A Delsarte–Yudin test of a cyclic code of length 14 and dimension 10 over GF(2) as a ground state of 1/(r² + 2) on S¹³

N = 1024 classical particles lie on the unit sphere in ℝ¹⁴, and r is the chord between two. The energy E sums 1/(r² + 2) over all 523776 pairs, and E₀ is its minimum. The candidate is the sequences of length 14 over GF(2) that obey the linear recurrence with characteristic polynomial z¹⁰ + z⁹ + z⁷ + z³ + z² + 1, with each symbol replaced by ±1 and the whole vector normalized.

Bounds are rounded outwards (lower ones down, upper ones up). Unlike other decimals, differences from a bound (also as percentages) use its printed value.

Words that differ in w places have the inner product 1 − (1/7)w. The code is linear, and listing it gives each word's partners as 7 at w = 2, 133 at w = 4, 371 at w = 6, 371 at w = 8, 133 at w = 10, 7 at w = 12, 1 at w = 14.

With t = x·y = 1 − r²/2, a pair has f(t) = 1/(4 − 2t). The zonal polynomials of S¹³ are P₁ = t, P₂ = (14t² − 1)/13, P₃ = (16t³ − 3t)/13, P₄ = (96t⁴ − 32t² + 1)/65, P₅ = (24t⁵ − 12t³ + t)/13, P₆ = (528t⁶ − 360t⁴ + 54t² − 1)/221, P₇ = (704t⁷ − 616t⁵ + 140t³ − 7t)/221, … Decimals are calculated from unrounded values, and then rounded.
t | partners n | f | P₂ | P₃ | P₄ | P₅
−1 | 1 | 1/6 | 1 | −1 | 1 | −1
−5/7 | 7 | 7/38 | 43/91 | −1265/4459 | 23201/156065 | −13505/218491
−3/7 | 133 | 7/34 | 11/91 | 9/4459 | −787/31213 | 2841/218491
−1/7 | 371 | 7/30 | −5/91 | 131/4459 | 929/156065 | −1837/218491
1/7 | 371 | 7/26 | −5/91 | −131/4459 | 929/156065 | 1837/218491
3/7 | 133 | 7/22 | 11/91 | −9/4459 | −787/31213 | −2841/218491
5/7 | 7 | 7/18 | 43/91 | 1265/4459 | 23201/156065 | 13505/218491
So E/N = ½ Σ n f = 130.16509. The candidate's structure factors S_k = 1 + Σ n P_k are S₁ = 0, S₂ = 0, S₃ = 0, S₄ = 3072/1715, S₅ = 0, S₆ = 2.0963, S₇ = 0, so it's a 3-design. Any configuration's S_k are sums of squares, and for h = Σ c_k P_k,
2E/N = 1024c₀ − h(1) + Σ n (f − h) + Σ_(k≥1) c_k S_k.
A bound needs h ≤ f and c₁, c₂, … ≥ 0.

In an ideal 6-design, the 1023 partners would have Σt = −1, Σt² = 505/7, Σt³ = −1, Σt⁴ = 89/7, Σt⁵ = −1, Σt⁶ = 59/21. Radau quadrature puts them at −1 and the roots of 2442t³ + 48t² − 407t − 3, that is at −1, −0.4145, −0.0074, 0.4023, with weights 0.82, 205.53, 594.38, 222.26. Let h touch f nearby. The divided differences of f at −1, −1/3, −1/3, 0, 0, 1/3, 1/3 start, order by order, with 1/6, 1/14, 3/98, 3/196, 3/392, 9/1960, 27/9800.
Newton's products expand as
t + 1 = 1 + P₁
(t + 1)(t + 1/3) = 17/42 + (4/3) P₁ + (13/14) P₂
(t + 1)(t + 1/3)² = 29/126 + (139/144) P₁ + (65/42) P₂ + (13/16) P₃
(t + 1)(t + 1/3)²t = 139/2016 + (61/144) P₁ + (65/63) P₂ + (65/48) P₃ + (65/96) P₄
(t + 1)(t + 1/3)²t² = 61/2016 + (19/96) P₁ + (13/21) P₂ + (299/288) P₃ + (325/288) P₄ + (13/24) P₅
(t + 1)(t + 1/3)²t²(t − 1/3) = 7/1728 + (1/24) P₁ + (65/432) P₂ + (91/216) P₃ + (11635/19008) P₄ + (13/18) P₅ + (221/528) P₆
So h = 0.25468651 + (41171/313600) P₁ + (8333/131712) P₂ + (1287/44800) P₃ + (16627/1379840) P₄ + (351/78400) P₅ + (1989/1724800) P₆. The slack f − h = (27/9800)(t + 1)(t + 1/3)²t²(t − 1/3)²/(2 − t) is nonnegative on [−1, 1). Hence E₀/N ≥ (1024c₀ − h(1))/2 ≈ (1024 × 0.25468651 − 3643/7350)/2, and
130.1516 ≤ E₀/N ≤ 130.1651.

These bounds differ by 0.0135, which is 12% of the 0.109 saved over random positions. Of the slack, 0.6% comes from t = −5/7, 0.3% from t = −3/7, 0.3% from t = −1/7, 0.4% from t = 1/7, 1.2% from t = 3/7, 7.8% from t = 5/7, 80.4% from S₄ and 9.0% from S₆.

Lower degrees give 127.8 (degree 1, contacts at −0.001), 129.36 (degree 2, contacts at −1, 0.07), 130.091 (degree 3, contacts at −0.272, 0.259), 130.134 (degree 4, contacts at −1, −0.204, 0.306) and 130.151 (degree 5, contacts at −0.455, −0.035, 0.39).